15 bosons on Haldane's sphere at 2l = 8 with Gaussian repulsion

N = 15 bosons share the 9 orbitals of one Landau level on a sphere, a finite shell with l = 4. That is the value 2l = (2/3) N − 2 of the Read–Rezayi ν = 3/2 state. With n_m the number of pairs of angular momentum 2l − m (m even), and Haldane's pseudopotentials V_m as coefficients,
H = 0.728 n₀ + 0.413 n₂ + 0.263 n₄ + 0.193 n₆ + 0.168 n₈.
These are the rounded values for exp(−r²/8) in the n = 0 Landau level, with r the chord in magnetic lengths ℓ and radius √4. There is no neutralizing background. Bound the ground-state energy E.

Bounds are rounded outwards (lower ones down, upper ones up), and the certificate's constant down. Gaps come from the printed numbers.

The 5 numbers n_m ≥ 0 sum to 105. Spread evenly over the pair states they give 49.57, the mean energy of all 490,314 states. The occupations 400070004 of the L_z orbitals give E ≤ 44.30. An unrestricted condensate (0.1 s) gives E ≤ 45.39. The best vector in 12,346 occupation states (0.4 s) gives E ≤ 42.53. Gaps to the best upper bound are given as shares of the 7.04 gained below that mean.

Minimizing ⟨H⟩ over mean n_m, under conditions that every state obeys, bounds E from below. The rank-k density multipole has the square G_k = 15 + 2 Σ R_k(m) n_m ≥ 0, where the 6j symbol in R_k(m) = 9(−1)^m{4 4 8−m; 4 4 k} makes it a polynomial in x = (8 − m)(9 − m)/40 − 1: R₁ = x, R₂ = (120 x² + 3 x − 40)/77.
With G₁ alone, the minimum 39.88 has n₂ = 900/11 and n₄ = 255/11, where R₁ ≈ 0.050, −0.500 and G₁ = 0. Dually, with rounded multipliers, every V_m ≥ 0.3993 + 0.2727 R₁, and Σ R_k n_m ≥ −7.5, so E ≥ 105·0.3993 − 7.5·0.2727 ≥ 39.88.
With G₁ and G₂ alone, the minimum 42.25 has n₀ = 40/3, n₂ = 70 and n₈ = 65/3, where R₂ ≈ 0.509, −0.514, 1.000 and G₁ = G₂ = 0. Dually, again with rounded multipliers, every V_m ≥ 0.4306 + 0.3293 R₁ + 0.0665 R₂, so E ≥ 105·0.4306 − 7.5·0.3958 ≥ 42.24.
With G₁, …, G₃ alone, the minimum 42.39 has n₀ = 220/13, n₂ = 635/11, n₄ ≈ 5.35 and n₆ = 25, where R₃ ≈ 0.255, −0.155, 0.474, −0.217 and G₁ = G₂ = G₃ = 0.
Each row gives the bound, and the multipole that its minimum violates most, both from unrounded n_m.
conditions | E ≥ | gap | worst multipole | time
G_k, k ≤ 1 | 39.88 | 38% | G₂ = −76 | <1 ms
G_k, k ≤ 2 | 42.25 | 4.0% | G₃ = −43 | <1 ms
G_k, k ≤ 3 | 42.39 | 2.0% | all ≥ 0 | <1 ms
Onsager's choice, subtracting the potential's own multipole expansion, gives 42.37 (gap 2.3%).

A rounded certificate for the full linear program subtracts
0.1625 G₁ + 0.0335 G₂ + 0.0034 G₃
from H, leaving the constant −2.99100 and pair energies ≥ 0.43216. So E ≥ 105·0.43216 − 2.99100 ≥ 42.38. The best trial state's excess of 0.15 over that sits, by unrounded values, in G₂ (57%) and G₃ (37%), with the other 6% in smaller terms. The unrounded certificate, which isn't printed, proves the stronger 42.39.

In all, 42.39 ≤ E ≤ 42.53, with the lower bound from the unrounded certificate.

The mean n_m at each optimum, and the structure factor from all the unrounded n_m (uncertified):
m | x | spread evenly | linear program | best trial
0 | 0.80 | 39.67 | 16.92 | 19.31
2 | 0.05 | 30.33 | 57.73 | 48.52
4 | −0.50 | 21.00 | 5.35 | 19.04
6 | −0.85 | 11.67 | 25.00 | 15.17
8 | −1.00 | 2.33 | 0 | 2.96
G_k/15 for k = 1, …, 8, linear program: 0, 0, 0, 3.33, 5.54, 1.17, 2.54, 2.81.
Best trial: 0.00, 0.16, 1.03, 3.08, 3.54, 2.64, 2.46, 2.71.

Adding ⟨H⟩ ≤ 42.53 and extremizing each quantity proves that every ground state has 16.92 ≤ ⟨n₀⟩ ≤ 21.46, 37.07 ≤ ⟨n₂⟩ ≤ 57.83, 11.13 ≤ ⟨G₅⟩ ≤ 83.13 and G₁ ≤ 0.842. As L(L + 1) = 20 G₁, its angular momentum is L ≤ 3, out of a possible 60.